The Jordan–Wigner solution of a cluster–Ising model in a field on a hexagon

Each site has a spin ½ with Pauli matrices X, Y, Z, and a string is a product of these. Enclose the lowest eigenvalue E₀ of
  (a) H = 2X₁Z₂X₃ + 2X₂Z₃X₄ + 2X₃Z₄X₅ + 2X₄Z₅X₆ + 2X₁X₅Z₆ + 2Z₁X₂X₆ + X₁X₂ + X₂X₃ + X₃X₄ + X₄X₅ + X₅X₆ + X₁X₆ − Z₁ − Z₂ − Z₃ − Z₄ − Z₅ − Z₆
  (b) H = 2X₁Z₂X₃ + 2X₂Z₃X₄ + 2X₃Z₄X₅ + 2X₄Z₅X₆ + 2X₁X₅Z₆ + 2Z₁X₂X₆ − 2X₁X₂ − 2X₂X₃ − 2X₃X₄ − 2X₄X₅ − 2X₅X₆ − 2X₁X₆ − Z₁ − Z₂ − Z₃ − Z₄ − Z₅ − Z₆

Bounds, including intermediate ones, are rounded outwards (lower ones down, upper ones up). Percentages come from the rounded numbers as printed.

(a) Let aⱼ = Z₁⋯Zⱼ₋₁Xⱼ and bⱼ = Z₁⋯Zⱼ₋₁Yⱼ, which all anticommute and square to 1. The parity Π = Z₁Z₂Z₃Z₄Z₅Z₆ commutes with H. Then X₁Z₂X₃ = ia₃b₁, X₂Z₃X₄ = ia₄b₂, X₃Z₄X₅ = ia₅b₃, X₄Z₅X₆ = ia₆b₄, X₁X₅Z₆ = −ia₁b₅Π, Z₁X₂X₆ = −ia₂b₆Π, X₁X₂ = ia₂b₁, X₂X₃ = ia₃b₂, X₃X₄ = ia₄b₃, X₄X₅ = ia₅b₄, X₅X₆ = ia₆b₅, X₁X₆ = −ia₁b₆Π, Z₁ = −ia₁b₁, Z₂ = −ia₂b₂, Z₃ = −ia₃b₃, Z₄ = −ia₄b₄, Z₅ = −ia₅b₅, Z₆ = −ia₆b₆. So H = Σ Mⱼₖ iaⱼbₖ in each sector. Rotating the a's and the b's separately makes M diagonal, so the levels are Σ ±ε over its singular values ε. The level −Σε has Π = sign det M, and each change of a sign flips Π.

For Π = 1, M = [[1, 0, 0, 0, −2, −1], [1, 1, 0, 0, 0, −2], [2, 1, 1, 0, 0, 0], [0, 2, 1, 1, 0, 0], [0, 0, 2, 1, 1, 0], [0, 0, 0, 2, 1, 1]] and MMᵀ = [[6, 3, 2, 0, −2, −3], [3, 6, 3, 2, 0, −2], [2, 3, 6, 3, 2, 0], [0, 2, 3, 6, 3, 2], [−2, 0, 2, 3, 6, 3], [−3, −2, 0, 2, 3, 6]], with characteristic polynomial x⁶ − 36x⁵ + 462x⁴ − 2632x³ + 7425x² − 10212x + 5476 = (x − 2)²(x² − 16x + 37)². Its roots x = ε² give
  ε² = 2, so ε = √2, twice
  ε² = 8 − 3√3, so 1.674 < ε < 1.675, twice
  ε² = 8 + 3√3, so 3.632 < ε < 3.633, twice
As det M = 74, no mode need be excited. The lowest level is at least −√2 − √2 − 1.675 − 1.675 − 3.633 − 3.633 = −1327/125 − 2√2 ≥ −13.445 and at most −13.440.

For Π = −1, M = [[1, 0, 0, 0, 2, 1], [1, 1, 0, 0, 0, 2], [2, 1, 1, 0, 0, 0], [0, 2, 1, 1, 0, 0], [0, 0, 2, 1, 1, 0], [0, 0, 0, 2, 1, 1]] and MMᵀ = [[6, 3, 2, 0, 2, 3], [3, 6, 3, 2, 0, 2], [2, 3, 6, 3, 2, 0], [0, 2, 3, 6, 3, 2], [2, 0, 2, 3, 6, 3], [3, 2, 0, 2, 3, 6]], with characteristic polynomial x⁶ − 36x⁵ + 462x⁴ − 2696x³ + 7281x² − 8148x + 3136 = (x − 16)(x − 7)²(x − 4)(x − 1)². Its roots x = ε² give
  ε² = 16, so ε = 4
  ε² = 7, so ε = √7, twice
  ε² = 4, so ε = 2
  ε² = 1, so ε = 1, twice
As det M = 56, the lowest mode must be excited. The lowest level is −1 − 2 − √7 − √7 − 4 + 1 = −6 − 2√7 ≈ −11.2915.

So −13.445 ≤ E₀ ≤ −13.440, and the ground state has Π = 1. The term-by-term bound, −24, is 79% deeper than this lower bound.

(b) For Π = 1, M = [[1, 0, 0, 0, −2, 2], [−2, 1, 0, 0, 0, −2], [2, −2, 1, 0, 0, 0], [0, 2, −2, 1, 0, 0], [0, 0, 2, −2, 1, 0], [0, 0, 0, 2, −2, 1]] and MMᵀ = [[9, −6, 2, 0, −2, 6], [−6, 9, −6, 2, 0, −2], [2, −6, 9, −6, 2, 0], [0, 2, −6, 9, −6, 2], [−2, 0, 2, −6, 9, −6], [6, −2, 0, 2, −6, 9]], with characteristic polynomial x⁶ − 54x⁵ + 975x⁴ − 6772x³ + 18639x² − 15990x + 4225 = (x − 5)²(x² − 22x + 13)². Its roots x = ε² give
  ε² = 5, so ε = √5, twice
  ε² = 11 − 6√3, so 0.779 < ε < 0.78, twice
  ε² = 11 + 6√3, so 4.625 < ε < 4.626, twice
As det M = 65, no mode need be excited. The lowest level is at least −0.78 − 0.78 − √5 − √5 − 4.626 − 4.626 = −2703/250 − 2√5 ≥ −15.285 and at most −15.280.

For Π = −1, M = [[1, 0, 0, 0, 2, −2], [−2, 1, 0, 0, 0, 2], [2, −2, 1, 0, 0, 0], [0, 2, −2, 1, 0, 0], [0, 0, 2, −2, 1, 0], [0, 0, 0, 2, −2, 1]] and MMᵀ = [[9, −6, 2, 0, 2, −6], [−6, 9, −6, 2, 0, 2], [2, −6, 9, −6, 2, 0], [0, 2, −6, 9, −6, 2], [2, 0, 2, −6, 9, −6], [−6, 2, 0, 2, −6, 9]], with characteristic polynomial x⁶ − 54x⁵ + 975x⁴ − 6836x³ + 15183x² − 13494x + 4225 = (x − 25)(x − 13)²(x − 1)³. Its roots x = ε² give
  ε² = 25, so ε = 5
  ε² = 13, so ε = √13, twice
  ε² = 1, so ε = 1, three times
As det M = 65, the lowest mode must be excited. The lowest level is −1 − 1 − √13 − √13 − 5 + 1 = −6 − 2√13 ≈ −13.2111.

So −15.285 ≤ E₀ ≤ −15.280, and the ground state has Π = 1. The term-by-term bound, −30, is 96% deeper than this lower bound.